Two equal rooms joined by two doors

The hard box 0 < x < 20, 0 < y < 9 has a thin hard wall at x = 10, open for 0 < y < 2 and 3 < y < 9. Bound the lowest levels of the continuum −∇².

Bounds, including those on the lowest level's shift, are rounded outwards (lower ones down, upper ones up). Gaps and the shift come from the printed numbers.

Without the wall, the first levels are 481π²/32400 = 0.1465 and 181π²/8100 = 0.220543. With the doors shut, the first is 181π²/8100 = 0.220543. At energy E, the mode sin qy with q = mπ/9 has κ = √(q² − E), and with unit value at the wall and zero at both ends, its slope drops there by D = 2κ coth 10κ.

Weinstein's method lowers the levels by relaxing ψ = 0 on the wall to the single condition ∫gψ dy = 0. Take g = 3 on (2, 2.25), 2 on (2.25, 2.75) and 6 on (2.75, 3), so that G = ∫g sin qy dy = [3 cos(2q) − cos(9q/4) + 4 cos(11q/4) − 6 cos(3q)]/q. At E = 0.174:

m | κ | D | G | G²/D ≤
1 | 0.22837i | −0.3949 | 2.536 | −16.28
2 | 0.5598 | 1.120 | 3.084 | 8.50
3 | 0.9605 | 1.921 | 1.283 | 0.86
4 | 1.3325 | 2.665 | −1.349 | 0.69
5 | 1.6947 | 3.389 | −2.729 | 2.20
6 | 2.0524 | 4.105 | −1.927 | 0.91
7 | 2.4076 | 4.815 | 0.180 | 0.01
8 | 2.761 | 5.522 | 1.788 | 0.58
9 | 3.114 | 6.228 | 1.739 | 0.49
10 | 3.4656 | 6.931 | 0.389 | 0.03

The later terms add at most 1.22, for a total of at most −0.79. A negative total means that the constraint removes the one level below E, so λ₁ ≥ 0.174. From above, let ψ solve −∇²ψ = Eψ in each room. Across the doors it is piecewise linear, with 0 at the ends and 1 at 1, 1 at 1.5, 4 at 3.5 and 6 at 6. Its transform is F = [sin(q) + 2 sin(3q/2) − 2 sin(2q) − 8 sin(3q) + 36/5 sin(7q/2) + 14/5 sin(6q)]/q². At E = 0.179:

m | κ | D | F | F²D ≤
1 | 0.23907i | −0.5123 | 19.031 | −185.5
2 | 0.5553 | 1.111 | −8.863 | 87.3
3 | 0.9579 | 1.916 | −2.249 | 9.7
4 | 1.3306 | 2.661 | 2.203 | 13.0
5 | 1.6933 | 3.387 | 1.944 | 12.8
6 | 2.051 | 4.102 | 2.014 | 16.7
7 | 2.4066 | 4.813 | 0.440 | 1.0
8 | 2.7603 | 5.5206 | −1.5286 | 12.9
9 | 3.113 | 6.226 | −0.932 | 5.5
10 | 3.465 | 6.930 | 0.290 | 0.6

The later terms add at most 17.7, for a total of at most −8.3. This has the sign of ∫|∇ψ|² − Eψ², so λ₁ ≤ 0.179. With several functions of each kind the sums become matrices, whose negative eigenvalues count the levels. The first row below starts afresh, with a constant g on each piece of wall and a single hat function in each door, and later rows subdivide these, most finely near the wall's tips. Levels that the first row already fixes to within 0.05% are left out.

functions g, ψ | λ₁ | λ₃ | λ₅ | λ₁'s gap/shift | time
1, 2 | 0.173 to 0.186 | 0.370 to 0.387 | 0.559 to 0.575 | 29% | 0.1 s
4, 6 | 0.1749 to 0.1776 | 0.3726 to 0.3769 | 0.5596 to 0.5660 | 6.0% | 0.2 s
8, 13 | 0.17542 to 0.17589 | 0.3731 to 0.3739 | 0.5601 to 0.5610 | 1.0% | 0.2 s
18, 28 | 0.175561 to 0.175612 | 0.3732 to 0.3734 | 0.5602 to 0.5604 | 0.11% | 0.3 s

The shift of λ₁ from the shut room is 0.04493 to 0.04499, and the table divides by the first. This shift is also the splitting from the lowest odd state, since that ignores the doors.